Delsarte–Yudin bounds for 75 particles on the sphere S² with the flat-topped repulsion exp(−(r/0.6)⁸)

N = 75 classical particles lie on the unit sphere in ℝ³, and r is the chord between two. The energy E sums exp(−(r/0.6)⁸) over all 2775 pairs, and E₀ is its minimum. Particles may coincide.

Bounds are rounded outwards (lower ones down, upper ones up). Gaps and the slack on the trial come from the printed bounds, and shares of the slack are rounded so that they add up.

Write exp(−(r/0.6)⁸) as f(t), with t = x·y = 1 − r²/2. The zonal polynomials of S² are P₁ = t, P₂ = (3t² − 1)/2, P₃ = (5t³ − 3t)/2, P₄ = (35t⁴ − 30t² + 3)/8, P₅ = (63t⁵ − 70t³ + 15t)/8, … By the addition theorem, each structure factor S_k = 1 + (2/75) Σ_pairs P_k(t) is a sum of squares. For h = Σ c_k P_k,
E = 2812.5 c₀ − 37.5 h(1) + Σ_pairs (f − h) + 37.5 Σ_(k≥1) c_k S_k,
so E₀ ≥ 2812.5 c₀ − 37.5 h(1) if h ≤ f and c₁, c₂, … ≥ 0. Numerically f = 0.0816 + 0.223 P₁ + 0.307 P₂ + 0.314 P₃ + 0.249 P₄ + 0.137 P₅ + 0.0126 P₆ − 0.0877 P₇ − 0.140 P₈ − 0.139 P₉ + … The negative P₇ term rules out h = f.

Linear programs find h, and interval arithmetic proves h ≤ f. The dual optimum (uncertified) gives a particle w partners at each contact point t, and its first negative S_k shows the least degree worth trying next. Up to degree 4 nothing beats h = 0 noticeably.
degree | t (w) with w ≥ 0.01 | f(t) | lower bound | next S_k ≤ −0.002 (k ≤ 30) | seconds
5 | −0.778 (20.5), −0.016 (32.8), 0.748 (20.7) | <10⁻¹², <10⁻¹², 0.021 | 16.9 | S₆ = −22 | 0.1
7 | −0.878 (11.4), −0.417 (21.9), 0.205 (23.2), 0.741 (15.8), 1 (1.7) | <10⁻¹², <10⁻¹², <10⁻¹², 0.014, 1 | 73.0 | S₈ = −4.7 | 0.05
9 | −1 (1.9), −0.812 (12.1), −0.369 (20.4), 0.216 (22.1), 0.737 (15.7), 1 (1.8) | <10⁻¹², <10⁻¹², <10⁻¹², <10⁻¹², 0.01, 1 | 74.48 | S₁₁ = −10 | 0.06
12 | −1 (0.8), …, −0.219 (10.7), 0.23 (20.7), 0.737 (15.7), 1 (1.8) | <10⁻¹², …, <10⁻¹², <10⁻¹², 0.01, 1 | 74.89 | S₁₃ = −8.1 | 0.1
30 | −0.908 (7.8), …, 0.125 (12.9), 0.303 (10), 0.738 (15.5), 1 (1.8) | <10⁻¹², …, <10⁻¹², <10⁻¹², 0.011, 1 | 75.42 | – | 0.2

The best of 300 descents puts the particles on 24 sites, to within r = 0.02: 4 sites holding 4, 19 sites holding 3 and 1 site holding 2. Between sites t runs from −0.96 to 0.731. Its S_k start 0.15, 0.014, 0.040, 0.23, 0.043, 0.21, 0.075, 6.1, 15. Its verified energy gives 75.42 ≤ E₀ ≤ 84.09. Relative to the upper bound, the gap is 80% at degree 5, 13% at 7, 11% at 9, 11% at 12 and 10% at 30.

A short certificate is exactly
h = 0.03928 + 0.1187 P₁ + 0.1798 P₂ + 0.2095 P₃ + 0.1941 P₄ + 0.1467 P₅ + 0.0817 P₆ + 0.0302 P₇,
with h ≤ f proved on 28 subintervals. It has h(1) = 0.99998 against f(1) = 1, so E₀ ≥ 72.9. Its slack on the trial is 11.2. From unrounded values, the S_k supply 33.2% of that, including S₁ (6.1%), S₃ (2.8%), S₄ (14.9%), S₅ (2.1%) and S₆ (5.7%). The table shares out the rest, assigning the trial's pairs to the nearest local minimum of f − h.
t | P₁, P₂, P₃, P₄, P₅, P₆, P₇ | f | h | pairs | share of slack
−0.878 | −0.878, 0.656, −0.375, 0.084, 0.167, −0.339, 0.41 | <10⁻¹² | −2×10⁻⁶ | 358 | 4.0%
−0.418 | −0.418, −0.238, 0.444, −0.147, −0.245, 0.31, −0.031 | <10⁻¹² | −0.00003 | 809 | 7.4%
0.205 | 0.205, −0.437, −0.286, 0.225, 0.312, −0.07, −0.294 | <10⁻¹² | −0.00005 | 939 | 28.9%
0.741 | 0.741, 0.324, −0.094, −0.365, −0.411, −0.255, 0.002 | 0.01375 | 0.01371 | 587 | 26.5%
1 | 1, 1, 1, 1, 1, 1, 1 | 1.00000 | 0.99998 | 82 | under 0.1%

The same h gives E₀ ≥ 0.01964N² − 0.49999N for every N.
N | lower | trial's sites × occupancy | upper
73 | 68.1 | 6×4 + 13×3 + 5×2 | 82.0
74 | 70.5 | 1×5 + 4×4 + 15×3 + 4×2 | 85.0
75 | 72.9 | 4×4 + 19×3 + 1×2 | 84.09
76 | 75.4 | 7×4 + 14×3 + 3×2 | 89.2
77 | 77.9 | 1×5 + 5×4 + 16×3 + 2×2 | 92.2

Must particles come close? If all pairs have r ≥ r₀, h ≤ f is only needed there, and degree 30 gives E ≥ 76.50 for r₀ = 0.05, E ≥ 82.14 for r₀ = 0.1 and E ≥ 109.2 for r₀ = 0.2. The last exceeds the upper bound, so every ground state has a pair with r < 0.2.